Diamagnetism and the Landau bound combined

(a) A particle in the plane has H = Π² + V, where Π = p − A and ħ = 2m = 1. The field curl A is B = 3r/2 + 2, and V = r². Enclose its lowest energy E₀ over all angular momenta.
(b) As in (a), with V = 2r².
(c) As in (a), with V = 3r².

Bounds are rounded outwards (lower ones down, upper ones up). Gaps and percentages come from the rounded numbers as printed.

(a) As [Π₁, Π₂] = iB, Π² − B is a square. By the diamagnetic inequality also Π² ≥ div W − W² for any radial field W, with div W = W′ + W/r. Mixing them in shares θ and 1 − θ gives H ≥ U = V + θB + (1 − θ)(div W − W²).

θ = 1 has U = r² + 3r/2 + 2, and so E₀ ≥ 2.

θ = 0 with W = r has
  U = r² + (2 − r²) = 2
so E₀ ≥ 2.

θ = 3/4 with W = 2r + 1/2 has
  U = r² + (3/4)(3r/2 + 2) + (1/4)(−4r² − 2r + 15/4 + 1/(2r)) = 5r/8 + 39/16 + 1/(8r)
  r(U − 431/144) = 5r²/8 − 5r/9 + 1/8 = (5/8)(r − 4/9)² + 1/648 ≥ 0
so E₀ ≥ 431/144 > 2.9930.

Upper bound. Take A azimuthal, of size r²/2 + r. Radial states see the potential r⁴/4 + r³ + 2r². The state ψ = e^(−a²r²/2) has ⟨rⁿ⁺²⟩/⟨rⁿ⟩ = (n + 2)/(2a²) and ⟨r⟩ = √π/(2a), and kinetic energy a². So ⟨H⟩ = a² + 1/(2a⁴) + 3√π/(4a³) + 2/a², which has a minimum near a = 1.41, and a = 7/5 gives E₀ ≤ 49/25 + 625/4802 + 375√π/1372 + 50/49 < 3.5951.

So 2.9930 ≤ E₀ ≤ 3.5951, a gap of 20% of ⟨Π²⟩ (3.08). Numerically (uncertified) E₀ ≈ 3.58947. On the same scale the lower bounds 2.0000, 2.0000 and 2.9930 miss it by 52%, 52% and 19%, and the upper by 0.18%.

(b) θ = 1 has U = 2r² + 3r/2 + 2, and so E₀ ≥ 2.

θ = 0 with W = 7r/5 has
  U = 2r² + (14/5 − 49r²/25) = r²/25 + 14/5
  U − 14/5 = r²/25 ≥ 0
so E₀ ≥ 14/5 = 2.8.

θ = 2/3 with W = 7r/3 + 1/3 has
  U = 2r² + (2/3)(3r/2 + 2) + (1/3)(−49r²/9 − 14r/9 + 41/9 + 1/(3r)) = 5r²/27 + 13r/27 + 77/27 + 1/(9r)
  r(U − 10/3) = 5r³/27 + 13r²/27 − 13r/27 + 1/9 = (r − 1/3)²(5r/27 + 31/81) + (2/9)(r − 5/9)² ≥ 0
so E₀ ≥ 10/3 > 3.333.

Upper bound. Take A azimuthal, of size r²/2 + r. Radial states see the potential r⁴/4 + r³ + 3r². The state ψ = e^(−a²r²/2) has ⟨rⁿ⁺²⟩/⟨rⁿ⟩ = (n + 2)/(2a²) and ⟨r⟩ = √π/(2a), and kinetic energy a². So ⟨H⟩ = a² + 1/(2a⁴) + 3√π/(4a³) + 3/a², which has a minimum near a = 1.48, and a = 3/2 gives E₀ ≤ 9/4 + 8/81 + 2√π/9 + 4/3 = 1193/324 + 2√π/9 < 4.076.

So 3.333 ≤ E₀ ≤ 4.076, a gap of 24% of ⟨Π²⟩ (3.16). Numerically (uncertified) E₀ ≈ 4.0708. On the same scale the lower bounds 2.000, 2.800 and 3.333 miss it by 66%, 40% and 23%, and the upper by 0.16%.

(c) θ = 1 has U = 3r² + 3r/2 + 2, and so E₀ ≥ 2.

θ = 0 with W = 17r/10 has
  U = 3r² + (17/5 − 289r²/100) = 11r²/100 + 17/5
  U − 17/5 = 11r²/100 ≥ 0
so E₀ ≥ 17/5 = 3.4.

θ = 1/2 with W = 12r/5 + 1/5 has
  U = 3r² + (1/2)(3r/2 + 2) + (1/2)(−144r²/25 − 24r/25 + 119/25 + 1/(5r)) = 3r²/25 + 27r/100 + 169/50 + 1/(10r)
  r(U − 187/50) = 3r³/25 + 27r²/100 − 9r/25 + 1/10 = (r − 1/2)²(3r/25 + 39/100) + 1/400 ≥ 0
so E₀ ≥ 187/50 = 3.74.

Upper bound. Take A azimuthal, of size r²/2 + r. Radial states see the potential r⁴/4 + r³ + 4r². The state ψ = e^(−a²r²/2) has ⟨rⁿ⁺²⟩/⟨rⁿ⟩ = (n + 2)/(2a²) and ⟨r⟩ = √π/(2a), and kinetic energy a². So ⟨H⟩ = a² + 1/(2a⁴) + 3√π/(4a³) + 4/a², which has a minimum near a = 1.55, and a = 3/2 gives E₀ ≤ 9/4 + 8/81 + 2√π/9 + 16/9 = 1337/324 + 2√π/9 < 4.521.

So 3.740 ≤ E₀ ≤ 4.521, a gap of 24% of ⟨Π²⟩ (3.25). Numerically (uncertified) E₀ ≈ 4.5085. On the same scale the lower bounds 2.000, 3.400 and 3.740 miss it by 77%, 34% and 24%, and the upper by 0.38%.